A ground-state bootstrap for the O'Brien–Fendley chain

Each site n ∈ ℤ has a spin ½, with Pauli matrices Xₙ, Yₙ, Zₙ, and

H = Σₙ [−XₙXₙ₊₁ − Zₙ + ZₙXₙ₊₁Xₙ₊₂ + XₙXₙ₊₁Zₙ₊₂].

Without a trial state, bound ⟨Zₙ⟩ and the energy per site, e, in every translation-invariant ground state.

Bounds are rounded outwards (lower ones down, upper ones up). Widths and percentages come from the printed bounds.

A ground state is stationary and no local operator A can lower its energy, so ⟨[H, A]⟩ = 0 and ⟨A†[H, A]⟩ ≥ 0. Here

[H, Xₙ] = 2i(−Yₙ + Xₙ₋₂Xₙ₋₁Yₙ + YₙXₙ₊₁Xₙ₊₂),
[H, Yₙ] = 2i(Xₙ − Xₙ₋₁Zₙ − ZₙXₙ₊₁ − Xₙ₋₂Xₙ₋₁Xₙ + Zₙ₋₂Xₙ₋₁Zₙ + Xₙ₋₁ZₙZₙ₊₁ + Zₙ₋₁ZₙXₙ₊₁ − XₙXₙ₊₁Xₙ₊₂ + ZₙXₙ₊₁Zₙ₊₂),
[H, Zₙ] = 2i(Xₙ₋₁Yₙ + YₙXₙ₊₁ − Zₙ₋₂Xₙ₋₁Yₙ − Xₙ₋₁YₙZₙ₊₁ − Zₙ₋₁YₙXₙ₊₁ − YₙXₙ₊₁Zₙ₊₂).

A semidefinite program over locally translation-invariant density matrices on four spins gives only ⟨Zₙ⟩ ≥ −1. Each line adds one equation, or the real part of one inequality, rescaled and with its strings translated to the origin. It was picked for its gain and brevity, from up to 12 violated ones tried at that step. Its value at the previous optimum and the program's new bound follow. Any last steps that gained almost nothing are left out.
- A = X₁Y₂: ⟨Z₁ − X₁X₂ + Y₁Y₂ − Z₁Z₂ + X₁X₃ − Z₁Z₃ + X₁Z₂X₃ + X₁X₂X₃X₄ − X₁X₂Y₃Y₄ − X₁Z₂X₃Z₄⟩ = 0 (was −3.00), and now ⟨Zₙ⟩ ≥ −0.749.
- A = 2X₁X₂ + iY₁X₂ − Y₁Y₂: ⟨10Z₁ + 7X₁X₂ − 3Z₁Z₂ − 7X₁X₂Z₃ − 7Z₁X₂X₃ − 2X₁X₂Z₄ − 2Z₁X₃X₄ + X₁X₂Z₃Z₄ + Z₁X₂X₃Z₄ + 2Z₁Z₂X₃X₄⟩ ≥ 3 (was −20.77), and now ⟨Zₙ⟩ ≥ −0.497.
- A = Z₁ − iY₁X₂: ⟨3Z₁ + 2X₁X₂ − X₁X₃ − 2X₁X₂Z₃ − 3Z₁X₂X₃ + Z₁X₂X₄⟩ ≥ 1 (was 0.44), and now ⟨Zₙ⟩ ≥ −0.474.

Starting afresh from ⟨Zₙ⟩ ≤ 1:
- A = X₁Y₂: ⟨Z₁ − X₁X₂ + Y₁Y₂ − Z₁Z₂ + X₁X₃ − Z₁Z₃ + X₁Z₂X₃ + X₁X₂X₃X₄ − X₁X₂Y₃Y₄ − X₁Z₂X₃Z₄⟩ = 0 (was −1.00), and now ⟨Zₙ⟩ ≤ 0.945.
- A = X₁X₂ + 2iX₁Y₂ − Y₁Y₂: ⟨8Z₁ + 11X₁X₂ − 4Z₁Z₂ − 10X₁X₂Z₃ − 8Z₁X₂X₃ − X₁X₂Z₄ − Z₁X₃X₄ + 2X₁X₂Z₃Z₄ + 2Z₁X₂X₃Z₄ + 2Z₁Z₂X₃X₄⟩ ≥ 4 (was 3.56), and now ⟨Zₙ⟩ ≤ 0.936.

Starting afresh from e ≤ 2.193:
- A = 2X₁X₂ + 2iX₁Y₂ − Y₁Y₂: ⟨13Z₁ + 15X₁X₂ − 6Z₁Z₂ − 13X₁X₂Z₃ − 11Z₁X₂X₃ − 2X₁X₂Z₄ − 2Z₁X₃X₄ + 4X₁X₂Z₃Z₄ + 2Z₁X₂X₃Z₄ + 2Z₁Z₂X₃X₄⟩ ≥ 6 (was −35.93), and now e ≤ 0.237.
- A = 2X₁ + 2iY₁ + iY₁Z₂: ⟨5Z₁ + 22X₁X₂ + 4Z₁Z₂ − 15X₁X₂Z₃ − 17Z₁X₂X₃ + 4X₁X₂Z₄ − 4X₁X₂Z₃Z₄ − 4Z₁X₂X₃Z₄⟩ ≥ 8 (was −14.26), and now e ≤ −0.162.
- A = Z₁ − iY₁X₂: ⟨3Z₁ + 2X₁X₂ − X₁X₃ − 2X₁X₂Z₃ − 3Z₁X₂X₃ + Z₁X₂X₄⟩ ≥ 1 (was −0.72), and now e ≤ −0.265.

The state may be averaged over complex conjugation and over the Pauli strings that commute with H, which settles many equations. With the remaining ones that fit the window (for single strings A within it), and the inequalities of all A on k adjacent spins, the bounds are as follows. Widths are those of e, relative to the estimate |e| ≈ 1.24849 from the trial state below.

spins | k | equations | ⟨Zₙ⟩ | e | width / |e| | time
3 | 1 | 0 | −0.841 to 1 | −2.001 to −0.352 | 132% | 0.04 s
4 | 2 | 2 | −0.444 to 0.916 | −1.598 to −0.464 | 91% | 0.08 s
5 | 3 | 10 | −0.343 to 0.806 | −1.380 to −0.690 | 55% | 0.5 s
6 | 3 | 46 | −0.319 to 0.795 | −1.2927 to −0.704 | 47% | 7 s

A matrix-product state of bond dimension 32 has ⟨Zₙ⟩ = −0.2600 and proves e ≤ −1.24849. On six spins:

conditions | ⟨Zₙ⟩
equations only | −0.663 to 0.795
equations, k = 1 | −0.402 to 0.795
equations, k = 2 | −0.339 to 0.795
equations, k = 3 | −0.319 to 0.795
e ≤ −1.24849 only | −0.317 to 0.827
equations, k = 3, e ≤ −1.24849 | −0.287 to 0.775

On six spins positivity alone gives e ≥ −1.2975, and commutators raise that to −1.2927, closing about 10% of its gap to −1.24849. Without a trial state, the best bounds are −0.319 ≤ ⟨Zₙ⟩ ≤ 0.795 and −1.2927 ≤ e ≤ −0.704. They come from the first table's row for six spins. The programs' certificates are not printed.